Bose–Hubbard model on the kagome lattice at filling 1/2

Each site of the infinite kagome lattice (corner-sharing triangles) holds any number of bosons, n = b†b. A site has 4 neighbours.
H = −Σ_⟨ij⟩ K_ij + Σ u_i, with K_ij = b_i†b_j + h.c. and u = 4n(n − 1).
Bound e, the lowest energy per site at mean density ⟨n⟩ = 1/2.

Bounds and percentage ranges are rounded outwards (lower ends down, upper ends up). Gaps and other percentages come from the printed numbers.

Anderson's bound writes H as a sum of overlapping cluster Hamiltonians h, each at least its lowest level. A chemical potential handles the density: replacing u by v = u + n shifts e by 0.5. Each h conserves N = Σ n, so small N can be diagonalized (levels at or near the minimum are rounded down, to certified floors). For the tail of large N, h is bounded by a sum of one-site floors, since ±K_ij ≤ n_i + n_j.
A bond has h = −K₁₂ + ¼(v₁ + v₂). On |1, 1⟩, |2, 0⟩ (symmetrized) it is [1/2, −2; −2, 5/2]. For N = 0…2 the lowest levels are 0, −0.7501, −0.736. For whole n the floor is n² − 1.75n ≥ n − 1.75 on each end, so h ≥ N − 3.5, which is at least −0.5 from N = 3 on. So e ≥ −0.5 + 2 × (−0.7501) ≥ −2.001.

For the star of bonds around a site, let h be 0.54u + 1.03n at the centre, plus the mean of 0.46u + 0.99n − 2K over its 4 neighbours. For N = 0…7 the lowest levels are 0, −0.435, −0.6113, −0.6112, −0.439, −0.06, 0.565, 1.407. For whole n the floor is 2.16n² − 3.13n ≥ 0.7n − 1.67 on the centre and 0.46n² − 0.7125n ≥ 0.7n − 0.985 on each of 4 tips, so h ≥ 0.7N − 5.61, which is at least −0.01 from N = 8 on. The stars add up to H with u replaced by u + 2.02n, so e ≥ −1.01 − 0.6113 ≥ −1.622.

Trial states bound e from above. The best Gutzwiller product of one-site states that was found has probabilities P(0), P(1), … ≈ 0.537, 0.427, 0.035, 0.001, <0.001, … with |⟨b⟩| = 0.66. From its unrounded amplitudes, on-site energy 0.3004 and hopping −1.7503 give e ≤ −1.449. Products of clusters of 2 sites, holding 1/4 of the bonds, give −1.459. Those of 3 sites, holding 1/2 of the bonds, give −1.475.

In the table, a cluster's bonds first have equal weights within a class, each with its share of its ends. Then each u, n and bond gets its own weight. The chemical potential is optimized for every entry. Sectors up to the listed N are certified one by one, on symmetric states, which hold the lowest level by Perron–Frobenius. A double star is a bond and every bond that touches it. A star's rim is the bonds among its tips. 'With all neighbours' adds every adjacent site, and all bonds among them. Gaps from the reweighted bounds to −1.475 are relative to T = 1.75, the size of the hopping energy in the cluster product.
clusters | sites | N ≤ | states in the largest sector | e ≥ (equal) | e ≥ (reweighted) | gap | seconds
bonds | 2 | 24 | 13 | −2.001 | −2.001 | 30% | 0.08
triangles | 3 | 5 | 5 | −1.708 | −1.708 | 13% | 0.03
stars | 5 | 8 | 53 | −1.623 | −1.622 | 8.4% | 0.07
stars with their rims | 5 | 8 | 92 | −1.636 | −1.621 | 8.3% | 0.1
double stars | 7 | 12 | 3322 | −1.594 | −1.588 | 6.5% | 1
bonds with all neighbours | 7 | 12 | 3322 | −1.610 | −1.588 | 6.5% | 2
triangles with all neighbours | 9 | 16 | 26598 | −1.597 | −1.568 | 5.3% | 8

Once averaged over the lattice's symmetries, a state has the same ⟨n⟩, ⟨u⟩ and ⟨K⟩ throughout each class, and reweighting exploits that. The optimum of the equally weighted triangles with all neighbours has these uncertified averages:
part | averages | its best share of the class's u or K
α: 3 sites of degree 4 | ⟨n⟩ = 0.49, ⟨u⟩ = 0.222 | 0.76
β: 6 sites of degree 2 | ⟨n⟩ = 0.51, ⟨u⟩ = 0.204 | 0.24
3 bonds α–α | ⟨K⟩ = 0.84 | 0.47
6 bonds α–β | ⟨K⟩ = 0.91 | 0.53
3 bonds β–β | ⟨K⟩ = 0.97 | <0.01
After reweighting, ⟨u⟩ = 0.233 on sites and ⟨K⟩ = 0.90 to 0.91 on bonds. Leaving the weights of n, of u or of the bonds unoptimized gives −1.582, −1.586 or −1.595. With all weights free, also making equivalent sites agree on every P(n) up to n = 4 adds nothing visible. At the reweighted optimum (−1.568) the 9-site cluster has N = 4 and 5 with weights 0.50 and 0.50, and P(n) ≈ 0.529, 0.443, 0.028, <0.001, … on a site of degree 4, against 0.534, 0.432, 0.033, 0.001, <0.001, … in the cluster product. Thus −1.568 ≤ e ≤ −1.475, and the Gutzwiller bound is too high by 1.4% to 6.8% of T.

With the hopping scaled by s, using reweighted double stars:
s | e ≥ | Gutzwiller e ≤ | its largest |⟨b⟩|
1/4 | −0.333 | −0.282 | 0.56
1/2 | −0.720 | −0.628 | 0.61
3/4 | −1.143 | −1.023 | 0.64
5/4 | −2.047 | −1.895 | 0.67
3/2 | −2.516 | −2.354 | 0.68
2 | −3.471 | −3.294 | 0.69
As e is concave in s, the true hopping energy at s = 1 is at least (−3.471 + 1.475)/1 = −1.996 and at most (−1.475 + 0.333)/0.75 < −1.522.